The quadrupole moment Θ_xx of quinoline from density matrices under an energy cap

Quinoline, C₉H₇N, has the SMILES c1ccc2ncccc2c1, whose order numbers its heavy atoms. It is held planar, with these (y, z) in Å: C1 (0.55, −2.35), C2 (−0.87, −2.32), C3 (−1.54, −1.12), C4 (−0.83, 0.11), N5 (−1.53, 1.28), C6 (−0.85, 2.41), C7 (0.56, 2.49), C8 (1.29, 1.32), C9 (0.61, 0.08), C10 (1.27, −1.18). Hydrogens lie on the outer bisectors, with C–H = 1.09 Å. Ĥ is the Coulomb Hamiltonian of 8 of its 10 valence π electrons (60 electrons in all are frozen) in 8 orbitals: π₂² π₃² π₄² π₅² of Hartree–Fock (RHF) in 6-31G, and the lowest 4 of the 5 virtual π combinations closest to the STO-3G space. Its rounded integrals define a finite-basis problem, not the continuum one. Energies are in mEh, with totals counted from E(RHF) = −399.192 Eh. The Fock levels are π₂ −466 (21% on C1), π₃ −413 (27% on C8), π₄ −329, π₅ −308, π₆ 149 (22% on C8), π₇ 197 (22% on C4), π₈ 274 and π₉ 360. Percentages are uncertified weights of orbitals on atoms and, below, of vectors in excitations i → a of the RHF determinant (only the largest are listed).

ψ is the lowest of 1764 ¹A′ states (in Cs), and A is the quadrupole moment Θ_xx, ½Σq(3x² − r²) over all charges q, about the centre of nuclear charge (in ea₀²). Operators are projected on these states. Enclose ⟨A⟩ in ψ by semidefinite programs over the 1108 elements of the one- and two-electron density matrices, given the electron number N, the spin S and an upper bound U on the energy. Bounds are rounded outwards. Widths are taken from the printed bounds; other table entries, intermediate steps and diagnostics use unrounded values.

The one-electron matrix of A has the rounded eigenvalues 1.89, 2.39, 5.07, 5.17, 8.22, 8.64, 9.76, 10.45, and the nuclei and frozen electrons add −56.13. Filling the unrounded ones from either end with 4 pairs gives A₋ = −27.1 ≤ A ≤ A₊ = 18.1. Shell by shell, RHF gives −56.126 (nuclei and frozen electrons) + 2×7.281 (π₂) + 2×4.609 (π₃) + 2×5.704 (π₄) + 2×6.277 (π₅) ≈ −8.38. Every state has ⟨O†O⟩ ≥ 0 for O ~ aa (D), a†a† (Q) and a†a (G), and ⟨O†O + OO†⟩ ≥ 0 for aaa (T1). For O ~ a†a that keep its spin and spatial symmetry, the eigenstate ψ also obeys 28 Brillouin equations ⟨[Ĥ, O]⟩ = 0 (B) and, being the lowest, stability, ⟨[O†, [Ĥ, O]]⟩ ≥ 0 (St). So ⟨A⟩ lies between the extremes of A over all density matrices that pass these tests and have ⟨Ĥ⟩ ≤ U; no gap is needed. With U = −79.14, from full CI, verified dual solutions give these intervals, whose widths are in units of 0.212, the distance from RHF's −8.385 to the uncertified true −8.173:
conditions | largest block | seconds | energy ≥ | ⟨A⟩ | width
D and occupations ≤ 2 | 36 | 1.4 | −1803 | [−26.5, 18.1] | 210
DQ | 36 | 1.5 | −613 | [−14.7, 1.3] | 75
DQG | 64 | 3.0 | −95 | [−10.3, −5.9] | 21
DQG + B | 64 | 2.7 | −95 | [−8.7, −7.4] | 6.1
DQG + T1 | 168 | 8.3 | −84.5 | [−9.5, −6.8] | 13
DQG + T1 + B | 168 | 7.1 | −84.5 | [−8.43, −7.85] | 2.7

B removes 70% of the DQG width. It cannot raise the energy bound, since the relaxed set is closed under orbital rotations. T1 takes the distance from that bound to U from 15.86 to 5.36, for which a square-root law predicts a width of 4.4×√(5.36/15.86) ≈ 2.6; it is 2.7. Keeping occupations between 0 and 2, DQG + B gives [−8.9, −7.2] without D, [−8.8, −7.3] without Q and [−10.8, −0.1] without G.

On states of this N and S, with the squares O†O sorted by O's spin, the DQG certificates read, with rounded multipliers, A + 10.3 ⪰ 0.0708(U − Ĥ) + squares, whose mean in ψ includes 50% from singlet G, 21% from triplet G and 13% from singlet D; and −5.9 − A ⪰ 0.0725(U − Ĥ) + squares, whose mean in ψ includes 51% from singlet G, 20% from triplet G and 13% from singlet Q. DQG's extreme one-electron density matrices (uncertified) differ most in:
element | of A | at the minimum | in ψ | at the maximum
π₄–π₈ | 2.95 | −0.108 | 0.003 | 0.127
π₃–π₇ | 2.89 | −0.115 | −0.003 | 0.105
π₂–π₆ | 2.15 | −0.080 | 0.012 | 0.069
π₅–π₉ | 2.21 | −0.064 | −0.007 | 0.074
The minimum has |⟨[Ĥ, O]⟩| = 160 for the rotation of π₄ into π₈, and a violated doublet T1 condition, led by a(π₅) a(π₅) a(π₉). The maximum has |⟨[Ĥ, O]⟩| = 150 for the rotation of π₃ into π₇, and a violated doublet T1 condition, led by a(π₅) a(π₅) a(π₉).

Looser caps give these intervals, beside the extremes over genuine states under the same cap:
cap U | all ¹A′ states (uncertified) | DQG | DQG + B | DQG + B + St
none | – | [−27.1, 18.1] | [−18.1, 11.9] | [−13.9, 3.3]
0 (RHF) | [−13.1, −3.1] | [−13.5, −2.6] | [−9.5, −6.1] | [−9.5, −6.1]
−73.1 (CISD) | [−9.5, −6.8] | [−10.7, −5.5] | [−8.8, −7.3] | [−8.8, −7.3]
−79.14 (full CI) | [−8.23, −8.11] | [−10.3, −5.9] | [−8.7, −7.4] | [−8.7, −7.4]

Under the RHF and CISD caps, DQG + B gives a narrower interval than perfect knowledge of which density matrices belong to states would. With no cap, B and St leave 38% of DQG's interval, and B alone 66%. Every interval contains the RHF value, −8.385, so the direction of the correlation shift is not decided. ⟨A⟩ is negative, as DQG is the first to prove.